20 bosons with linear forces in 2D

In the 2D continuum (ħ = 1), 20 bosons have H = Σ pᵢ²/2 + Σ rᵢⱼ, with 190 pairs. Bound the lowest energy E at zero total momentum.

Final and intermediate bounds are rounded outwards (lower ones down, upper ones up), with their coefficients rounded in the safe direction. Gaps come from the printed numbers.

1. Hall and Post's identity. At zero total momentum Σ pᵢ² = Σ (pᵢ − pⱼ)²/20, so H is 1/10 of a sum over pairs of h = −∇² + 10r.

2. A Coulomb envelope. Positive powers of r are convex in 1/r, so they lie above their tangents, and −∇² − g/r ≥ −g²/(2ℓ + 1)² at angular momentum ℓ.
Touching at r = 0.37, h ≥ −∇² + 7.4 − 1.369/r ≥ 7.4 − 1.369²/1 ≥ 5.525.
So E ≥ 19·5.525 ≥ 104.97.

3. Local energies. If φu > 0 and Q = r(h − ε)(φu)/φ ≥ 0, then h ≥ ε at that angular momentum, by Barta's inequality. The polynomial u is the series solution of Q = 0, cut off and rounded down.
ε = 7.0, φ = exp(−2.4r): Q = −ru″ − (1 − 4.8r)u′ + (2.4 − 12.76r + 10r²)u.
Then u = 1 + 2.4r gives Q ≥ 4.52r − 20.7r² + 24r³ ≥ 0, as 20.7² ≤ 4·4.52·24.
ε = 7.6, φ = exp(−3.5r): Q = −ru″ − (1 − 7r)u′ + (3.5 − 19.85r + 10r²)u.
Then u = 1 + 3.5r + 4.2r² gives Q ≥ 0.1r + 14.0r² − 48.4r³ + 42r⁴ ≥ 0, as 48.4² ≤ 4·14.0·42.
ε = 7.87, φ = exp(−4.2r): Q = −ru″ − (1 − 8.4r)u′ + (4.2 − 25.51r + 10r²)u.
Then u = 1 + 4.2r + 6.852r² + 5.194r³ gives Q ≥ 0.002r + 0.004r² + 19.909r³ − 63.979r⁴ + 51.94r⁵ ≥ 0, as 63.979² ≤ 4·19.909·51.94.
ε = 7.95, φ = exp(−4.8r): Q = −ru″ − (1 − 9.6r)u′ + (4.8 − 30.99r + 10r²)u.
Then u = 1 + 4.8r + 9.53r² + 9.99r³ + 5.52r⁴ gives Q ≥ 0.01r + 0.058r² + 0.0093r³ + 24.17r⁴ − 71.17r⁵ + 55.2r⁶ ≥ 0, as 71.17² ≤ 4·24.17·55.2.
The first polynomial gives E ≥ 19·7.0 = 133, and the last E ≥ 19·7.95 = 151.05.

4. A trial state. With all 20 in exp(−r²/2), the relative motion has the oscillator energy 19, half of it kinetic, and Σ⟨rᵢⱼ⟩ = 190·√(π/2) ≤ 238.13.

5. The upper bound. Stretching that state by t gives ⟨H⟩ ≤ 19/(2t²) + 238.13t. At t = 0.43, E ≤ 153.78.

Result: 151.05 ≤ E ≤ 153.78. Relative to the trial state's kinetic energy, (19/2)/0.43² ≈ 51.4, the gaps are 95.0% (Coulomb envelope), 40.4% (first polynomial) and 5.3% (last polynomial). The pair's numerical solution, which guided each ε, would give 153.21 (uncertified).